Handy–Bessis bounds for the potential x⁶ − 0.25x² on x > 0

A particle is held in x > 0 by a hard wall, where ψ = 0. It has H = p² + V, with V = x⁶ − 0.25x² and ħ = 2m = 1. Bound the lowest level, E₀.

Bounds, including derived ones, are rounded outwards (lower ones down, upper ones up). Widths come from the printed numbers.

The lowest state has no node, so μₜ = ∫xᵗψ dx are the moments of a positive measure. For a test function h, (H − E)h = R with
  R = −h″ + (x⁶ − 0.25x² − E)h.
At E = E₀, ∫Rψ dx = −σh(0), where σ = |ψ′| at x = 0. Taking h = xᵗ gives
  μₜ₊₆ − 0.25μₜ₊₂ − Eμₜ − t(t − 1)μₜ₋₂ + σδₜ₀ = 0
With μ₀ = 1, in terms of E, μ₁, μ₂, μ₃, μ₄, μ₅ and μ₆,
  σ = E + 0.25μ₂ − μ₆
  μ₇ = Eμ₁ + 0.25μ₃
  μ₈ = 2 + Eμ₂ + 0.25μ₄
  μ₉ = 6μ₁ + Eμ₃ + 0.25μ₅

Their Hankel matrix must be positive, also when weighted by x. For instance,
  μ₅μ₇ − μ₆² = Eμ₁μ₅ + 0.25μ₃μ₅ − μ₆² ≥ 0
  μ₆μ₈ − μ₇² = (32μ₆ − 16E²μ₁² − 8Eμ₁μ₃ + 16Eμ₂μ₆ − μ₃² + 4μ₄μ₆)/16 ≥ 0
Where that fails, some h has R > 0 and is not negative at a wall, which the integral above forbids at E₀. At E = 3.4,
  h = x⁴ − 2.5x³ − 0.6x² + 3.6x + 0.02
  h″ = 12x² − 15x − 1.2
  R = x¹⁰ − 2.5x⁹ − 0.6x⁸ + 3.6x⁷ − 0.23x⁶ + 0.625x⁵ − 3.25x⁴ + 7.6x³ − 9.965x² + 2.76x + 1.132
R is positive for x > 0, with minimum 0.040 at x ≈ 0.881. As h > 0 too, the local energy E + R/h exceeds E, and E₀ > 3.4 (Barta).
At E = 4.4,
  h = x⁶ − 4.4x⁵ + 4x⁴ + 3.6x³ − 0.8x² − 6.3x + 0.01
  h″ = 30x⁴ − 88x³ + 48x² + 21.6x − 1.6
  R = x¹² − 4.4x¹¹ + 4x¹⁰ + 3.6x⁹ − 1.05x⁸ − 5.2x⁷ − 5.39x⁶ + 18.46x⁵ − 47.4x⁴ + 73.735x³ − 44.4825x² + 6.12x + 1.556
R is positive for x > 0, with minimum 0.035 at x ≈ 1.32. Here h(0) = 0.01, and h changes sign at x ≈ 0.00159 and 1.85. Kept only where h < 0, so that hR < 0, the test function is a trial state of energy below E, so E₀ < 4.4.
The table has the best bounds found as more moments are used, each with an exactly checked h. Diagonalization guides the search for E. The interval's width is relative to the first excitation energy, E₁ − E₀ ≈ 10.5.

moments up to | matrix size | E₀ | width | seconds
x⁶ | 4 | ≥ −0.1 | — | 0.02
x⁸ | 5 | ≥ −0.1 | — | 0.03
x¹⁰ | 6 | ≥ 3.6 | — | 0.03
x¹² | 7 | [3.6, 4.33] | 0.070 | 0.04
x¹⁴ | 8 | [4.09, 4.30] | 0.020 | 0.05
x¹⁶ | 9 | [4.133, 4.177] | 0.0042 | 0.08
x²⁰ | 11 | [4.1566, 4.1590] | 2.3×10⁻⁴ | 0.1
x²⁴ | 13 | [4.157473, 4.15760] | 1.2×10⁻⁵ | 0.2
x²⁸ | 15 | [4.1575022, 4.1575079] | 5.4×10⁻⁷ | 0.2
x³² | 17 | [4.1575031, 4.1575035] | 3.8×10⁻⁸ | 0.3

With moments up to x¹²: without the matrix weighted by x, only E₀ ≥ 0.9 is found. Any positive factor may multiply both the measure and the test function, which changes the recursion. With moments up to x¹², and factors scaled to the diagonalized state's size:

factor | E₀ | width
exp(−0.8x) | [3.85, 4.8] | 0.090
exp(−2x) | [3.87, 5.4] | 0.15
exp(−5x) | [3.3, 5.4] | 0.20
exp(−0.4x²) | [4.00, 4.56] | 0.053
exp(−x²) | [3.94, 4.33] | 0.037
exp(−3x²) | [−1.4, 6.2] | 0.72

With the factor exp(−x²),
  R = −h″ + 4xh′ + (x⁶ − 4.25x² + 2 − E)h
  μₜ₊₆ − 4.25μₜ₊₂ + [2(2t + 1) − E]μₜ − t(t − 1)μₜ₋₂ + σδₜ₀ = 0
At E = 3.8,
  h = x⁶ − 4x⁵ + 3x⁴ + 2x³ − x² + 6x + 0.02
  h′ = 6x⁵ − 20x⁴ + 12x³ + 6x² − 2x + 6
  h″ = 30x⁴ − 80x³ + 36x² + 12x − 2
  R = x¹² − 4x¹¹ + 3x¹⁰ + 2x⁹ − 5.25x⁸ + 23x⁷ + 9.47x⁶ − 81.3x⁵ + 16.85x⁴ + 74.9x³ − 42.285x² + 1.2x + 1.964
R is positive for x > 0, with minimum 0.11 at x ≈ 1.11. Also h > 0, so E₀ > 3.8.
At E = 4.4,
  h = x⁶ + 20x⁵ − 20x⁴ − 7x³ − 5x² − 70x + 0.1
  h′ = 6x⁵ + 100x⁴ − 80x³ − 21x² − 10x − 70
  h″ = 30x⁴ + 400x³ − 240x² − 42x − 10
  R = x¹² + 20x¹¹ − 20x¹⁰ − 7x⁹ − 9.25x⁸ − 155x⁷ + 106.7x⁶ + 381.75x⁵ − 280.75x⁴ − 169.7x³ + 211.575x² − 70x + 9.76
R is positive for x > 0, with minimum 0.94 at x ≈ 0.592. Here h(0) = 0.1, and h changes sign at x ≈ 0.00143 and 1.76, so E₀ < 4.4.

moments up to | E₀ with this factor | width | seconds
x⁶ | ≥ −1.4 | — | 0.04
x⁸ | ≥ 1.9 | — | 0.2
x¹⁰ | [3.2, 4.7] | 0.14 | 0.04
x¹² | [3.94, 4.33] | 0.037 | 0.04
x¹⁴ | [4.135, 4.23] | 0.0090 | 0.05
x¹⁶ | [4.141, 4.1606] | 0.0019 | 0.06
x²⁰ | [4.15717, 4.15790] | 7.0×10⁻⁵ | 0.1
x²⁴ | [4.157497, 4.157531] | 3.2×10⁻⁶ | 0.1
x²⁸ | [4.1575027, 4.1575040] | 1.2×10⁻⁷ | 0.2

Together, these bounds put E₀ in [4.1575031, 4.1575035].

Let E* be the lowest level for V = x⁶ − 0.125x². With test functions exp(−x²) h,
  R = −h″ + 4xh′ + (x⁶ − 4.125x² + 2 − E)h
  μₜ₊₆ − 4.125μₜ₊₂ + [2(2t + 1) − E]μₜ − t(t − 1)μₜ₋₂ + σδₜ₀ = 0
  σ = −2 + E + 4.125μ₂ − μ₆
  μ₇ = −6μ₁ + Eμ₁ + 4.125μ₃
  μ₈ = 2 − 10μ₂ + Eμ₂ + 4.125μ₄
At E = 4,
  h = x⁶ − 4.4x⁵ + 5x⁴ − x³ − 0.1x² + 4x + 0.01
  h′ = 6x⁵ − 22x⁴ + 20x³ − 3x² − 0.2x + 4
  h″ = 30x⁴ − 88x³ + 60x² − 6x − 0.2
  R = x¹² − 4.4x¹¹ + 5x¹⁰ − x⁹ − 4.225x⁸ + 22.15x⁷ + 1.385x⁶ − 75.075x⁵ + 40.4125x⁴ + 61.5x³ − 60.64125x² + 14x + 0.18
R is positive for x > 0, with minimum 0.030 at x ≈ 0.554. Also h > 0, so E* > 4.
At E = 5,
  h = x⁴ − x³ − 0.6x² − 2x + 0.01
  h′ = 4x³ − 3x² − 1.2x − 2
  h″ = 12x² − 6x − 1.2
  R = x¹⁰ − x⁹ − 0.6x⁸ − 2x⁷ − 4.115x⁶ + 4.125x⁵ + 15.475x⁴ − 0.75x³ − 15.04125x² + 4x + 1.17
R is positive for x > 0, with minimum 0.015 at x ≈ 0.652. Here h(0) = 0.01, and h changes sign at x ≈ 0.00499 and 1.88, so E* < 5.
Moments up to x²⁸ put E* in [4.2484376, 4.2484388], and E* − E₀ in [0.0909341, 0.0909357].